Lower bounds from smaller clusters, for α K⁻ μ⁻ μ⁻

Four point charges move in continuous three-dimensional space, with H = Σ pᵢ²/2mᵢ + Σᵢ<ⱼ qᵢqⱼ/rᵢⱼ and ħ = 1. Particles 1 to 4 are α, K⁻, μ⁻, μ⁻, with charges +2, −1, −1, −1 and masses 35.28, 4.672, 1, 1 in muon masses, so that energies are in muonic hartree. Only Coulomb forces act, and nothing decays. E is the bottom of the spectrum, at zero total momentum, with identical particles symmetric in space. Labels such as 12 name groups of particles. Bound E by splitting H.

Bounds are rounded outwards (lower ones down, upper ones up), with each ν in the sums over pairs rounded down. Gaps, and percentages of them, come from the printed numbers.

If H is split into pieces, E is at least the sum of their ground energies. An attraction −g/r with kinetic energy νk²/2, where the momentum k is conjugate to the separation, has the ground energy −g²/(2ν). An isolated pair has ν = 1/mᵢ + 1/mⱼ:
attracting pairs | g | ν | energy alone
12 | 2 | 1/35.28 + 1/4.672 | −8.251
13, 14 | 2 | 1/35.28 + 1 | −1.945

Drop the repulsions (23, 24, 34) and divide each particle's kinetic energy equally among its attractions. Rounded down, the pairs get ν₁₂ = 0.2234; ν₁₃ = ν₁₄ = 1.009, so E ≥ −½[4/0.2234 + 2 × 4/1.009] ≥ −12.917. Better, particle 1 gives all to 12. Then ν₁₂ = 0.2423; ν₁₃ = ν₁₄ = 1, and E ≥ −½[4/0.2423 + 2 × 4/1] ≥ −12.255.

At zero total momentum p₁ can be eliminated, and any combination Σcₙpₙ with cⱼ − cᵢ = 1 (and c₁ = 0) is conjugate to the separation of i and j. A semidefinite program picks
k₁₂ = p₂ + 0.094p₃ + 0.094p₄, ν₁₂ = 0.242
k₁₃ = 0.005p₂ + p₃ + 0.013p₄, ν₁₃ = 1.024
k₁₄ = 0.005p₂ + 0.013p₃ + p₄, ν₁₄ = 1.024
To three decimals, Σνk² is 0.242p₂² + 1.026p₃² + 1.026p₄² + 0.056p₂·p₃ + 0.056p₂·p₄ + 0.058p₃·p₄, and twice the kinetic energy is 0.242p₂² + 1.028p₃² + 1.028p₄² + 0.057p₂·p₃ + 0.057p₂·p₄ + 0.057p₃·p₄. Unrounded, the latter minus the former is positive semidefinite. So E ≥ −½[4/0.242 + 2 × 4/1.024] ≥ −12.171.

A triple can also keep part of a repulsion. Each takes a positive part of the kinetic form, which fixes its three ν (rounded here, with their shares of the isolated values; the rest of each is spent in triples that lack that pair). Its energy is at least inf (hφ)/φ for its Hamiltonian h and any φ > 0 (Barta). Here log φ is a polynomial of 255 terms in compactified distances, and Bernstein expansions verify the infimum. With optimized shares:
123 (and likewise 124): potential −1/r₁₂ − 1.08/r₁₃ + 1/r₂₃, with ν₁₂ = 0.1212 (50%), ν₁₃ = 0.2223 (22%), ν₂₃ = 0.2869 (24%). Its pair 12 alone would have −4.125, and the triple is above −4.1619.
134: potential −0.92/r₁₃ − 0.92/r₁₄ + 1/r₃₄, with ν₁₃ = 0.8057 (78%), ν₁₄ = 0.8057 (78%), ν₃₄ = 1.5204 (76%). Its pair 13 alone would have −0.5253, and the triple is above −0.5322.
So E ≥ −2 × 4.1619 − 0.5322 ≥ −8.856.

From above, 200 correlated Gaussians give E ≤ −8.794, in ball arithmetic. Relative to that energy:
pieces | E ≥ | gap | seconds
pairs, equal shares | −12.917 | 47% | –
pairs, tuned shares | −12.255 | 39% | –
pairs, mixed momenta | −12.171 | 38% | 0.02
triples | −8.856 | 0.71% | 35
Thus −8.856 ≤ E ≤ −8.794, from the row for triples. Triples close 98% of the gap that pairs leave.

The rest is uncertified. The triples' own trial energies add up to −8.821, so up to about 56% of their gap comes from bounding them, and the rest from the splitting. With the repulsions dropped, the best triples would give about −12.1. In the Gaussian state the repulsion is 1.38 (23, 24) and 0.317 (34), or 50% of the pairs' gap of 3.377. Each triple's mean in that state exceeds its bound. The last column is the loss, relative to |E|, of the best splitting without that triple and its copies.
triple | mean | excess, over all copies | loss without it
123 (×2) | −4.1372 | 0.0494 | 26%
134 | −0.5198 | 0.0124 | 5.3%

The relaxations' optimal ⟨1/r⟩, beside the Gaussian state's:
pairs | coupling | pairs' optimum | triples' optimum | Gaussians
12 | −2 | 8.26 | 8.2 | 8.22
13, 14 | −2 | 1.95 | 0.72 | 0.711
23, 24 | +1 | dropped | 0.68 | 0.690
34 | +1 | dropped | 0.26 | 0.317